Rotating before bounding: five Pauli strings on three qubits

Each site has a spin ½ with Pauli matrices X, Y, Z, and a string is a product of these. Enclose the lowest eigenvalue E₀ of
  (a) H = −X₁ + X₁X₂ − X₁Z₂ − X₁Y₃ + Y₂Z₃
  (b) H = −2X₁ − 2X₁X₂ − 2X₁Z₂ − 3X₁Y₃ + 3Y₂Z₃
  (c) H = X₁ − 2X₁X₂ + 2X₁Z₂ + 2X₁Y₃ + 2Y₂Z₃

Bounds, including intermediate ones, are rounded outwards (lower ones down, upper ones up). Percentages come from the rounded numbers as printed.

(a) A sum Σ aP of mutually anticommuting strings squares to Σ a², so it is at least −√(Σ a²). Splitting the terms into such groups,
  X₁X₂ − X₁Z₂ + Y₂Z₃ ≥ −√(1 + 1 + 1) = −√3
  −X₁ − X₁Y₃ ≥ −2 (term by term)
and E₀ ≥ −2 − √3 ≥ −3.7321.

A unitary U = exp(iθG/2) keeps the spectrum but changes this bound, so G and θ can be chosen to improve it. A string P that anticommutes with G becomes U†PU = cP + i·sPG, where c = cos θ and s = sin θ. G = X₁Y₂X₃ with c = 0.96, s = −0.28 sends
  X₁X₂ → 0.96X₁X₂ + 0.28Z₂X₃, −X₁Z₂ → −0.96X₁Z₂ + 0.28X₂X₃, −X₁Y₃ → −0.96X₁Y₃ + 0.28Y₂Z₃, Y₂Z₃ → 0.96Y₂Z₃ + 0.28X₁Y₃
and gives H′ = −X₁ + 0.96X₁X₂ + 0.28Z₂X₃ − 0.96X₁Z₂ + 0.28X₂X₃ − 0.68X₁Y₃ + 1.24Y₂Z₃.

Grouping again,
  −X₁ ≥ −1
  0.96X₁X₂ − 0.96X₁Z₂ + 1.24Y₂Z₃ ≥ −1.839
  0.28X₂X₃ + 0.28Z₂X₃ − 0.68X₁Y₃ ≥ −0.787
so E₀ ≥ −3.626.

For an upper bound, use the original H and take the state (unnormalized, with Z = 1 on ↑):
  5|↑↑↑⟩ + (−1 + 5i)|↑↑↓⟩ + (−2 − i)|↑↓↑⟩ + (−1 − 2i)|↑↓↓⟩ + 5|↓↑↑⟩ + (−1 + 5i)|↓↑↓⟩ + (−2 − i)|↓↓↑⟩ + (−1 − 2i)|↓↓↓⟩ on sites 1, 2 and 3, with ⟨X₁⟩ = 1, ⟨X₁X₂⟩ = −38/61, ⟨X₁Z₂⟩ = 41/61, ⟨X₁Y₃⟩ = 56/61, ⟨Y₂Z₃⟩ = −24/61
This gives ⟨H⟩ = −1 − 38/61 − 41/61 − 56/61 − 24/61 = −220/61 ≤ −3.6065.

Hence −3.626 ≤ E₀ ≤ −3.6065, a gap of 0.54% of the trial energy's depth below the spectrum's mean (at 0). Numerically (uncertified) E₀ ≈ −3.6131, so the lower bound has 66% of the slack.

(b) Grouping the terms,
  −2X₁X₂ − 2X₁Z₂ ≥ −√(4 + 4) = −2√2
  3Y₂Z₃ − 3X₁Y₃ ≥ −√(9 + 9) = −3√2
  −2X₁ ≥ −2
and E₀ ≥ −2 − 5√2 ≥ −9.0711.

G = X₁Y₂X₃ with c = 0.6, s = 0.8 sends
  −2X₁X₂ → −1.2X₁X₂ + 1.6Z₂X₃, −2X₁Z₂ → −1.2X₁Z₂ − 1.6X₂X₃, −3X₁Y₃ → −1.8X₁Y₃ − 2.4Y₂Z₃, 3Y₂Z₃ → 1.8Y₂Z₃ − 2.4X₁Y₃
and gives H′ = −2X₁ − 1.2X₁X₂ + 1.6Z₂X₃ − 1.2X₁Z₂ − 1.6X₂X₃ − 4.2X₁Y₃ − 0.6Y₂Z₃.

Grouping again,
  −2X₁ ≥ −2
  −1.2X₁X₂ − 1.2X₁Z₂ − 0.6Y₂Z₃ ≥ −1.8
  −1.6X₂X₃ + 1.6Z₂X₃ − 4.2X₁Y₃ ≥ −4.771
so E₀ ≥ −8.571.

For an upper bound, use the original H and start from the state with X₁ = X₂ = Y₃ = 1. Apply U in turn for
  G = Y₂, c₁ = 21/29, s₁ = 20/29
  G = X₁Y₂X₃, c₂ = 15/17, s₂ = 8/17
Only products of the fixed strings have nonzero means in the starting state, so ⟨X₁⟩ = 1, ⟨X₁X₂⟩ = c₁c₂ = 315/493, ⟨X₁Z₂⟩ = s₁c₂ = 300/493, ⟨X₁Y₃⟩ = c₂ = 15/17, ⟨Y₂Z₃⟩ = −s₂ = −8/17. This gives ⟨H⟩ = −2 − 2·(315/493) − 2·(300/493) − 3·(15/17) + 3·(−8/17) = −4217/493 ≤ −8.5537.

Hence −8.571 ≤ E₀ ≤ −8.5537, a gap of 0.20% of the trial energy's depth below the spectrum's mean (at 0). Numerically E₀ ≈ −8.5552, so the lower bound has 91% of the slack.

(c) Grouping the terms,
  −2X₁X₂ + 2X₁Z₂ + 2Y₂Z₃ ≥ −√(4 + 4 + 4) = −2√3
  X₁ + 2X₁Y₃ ≥ −3 (term by term)
and E₀ ≥ −3 − 2√3 ≥ −6.4642.

G = X₁Y₂X₃ with c = 0.96, s = 0.28 sends
  −2X₁X₂ → −1.92X₁X₂ + 0.56Z₂X₃, 2X₁Z₂ → 1.92X₁Z₂ + 0.56X₂X₃, 2X₁Y₃ → 1.92X₁Y₃ + 0.56Y₂Z₃, 2Y₂Z₃ → 1.92Y₂Z₃ − 0.56X₁Y₃
and gives H′ = X₁ − 1.92X₁X₂ + 0.56Z₂X₃ + 1.92X₁Z₂ + 0.56X₂X₃ + 1.36X₁Y₃ + 2.48Y₂Z₃.

Grouping again,
  X₁ ≥ −1
  −1.92X₁X₂ + 1.92X₁Z₂ + 2.48Y₂Z₃ ≥ −3.678
  0.56X₂X₃ + 0.56Z₂X₃ + 1.36X₁Y₃ ≥ −1.574
so E₀ ≥ −6.252.

For an upper bound, use the original H and take the state:
  5|↑↑↑⟩ + (−1 + 5i)|↑↑↓⟩ + (−2 − i)|↑↓↑⟩ + (−1 − 2i)|↑↓↓⟩ − 5|↓↑↑⟩ + (1 − 5i)|↓↑↓⟩ + (2 + i)|↓↓↑⟩ + (1 + 2i)|↓↓↓⟩ on sites 1, 2 and 3, with ⟨X₁⟩ = −1, ⟨X₁X₂⟩ = 38/61, ⟨X₁Z₂⟩ = −41/61, ⟨X₁Y₃⟩ = −56/61, ⟨Y₂Z₃⟩ = −24/61
This gives ⟨H⟩ = −1 − 2·(38/61) + 2·(−41/61) + 2·(−56/61) + 2·(−24/61) = −379/61 ≤ −6.2131.

Hence −6.252 ≤ E₀ ≤ −6.2131, a gap of 0.63% of the trial energy's depth below the spectrum's mean (at 0). Numerically E₀ ≈ −6.2263, so the lower bound has 66% of the slack.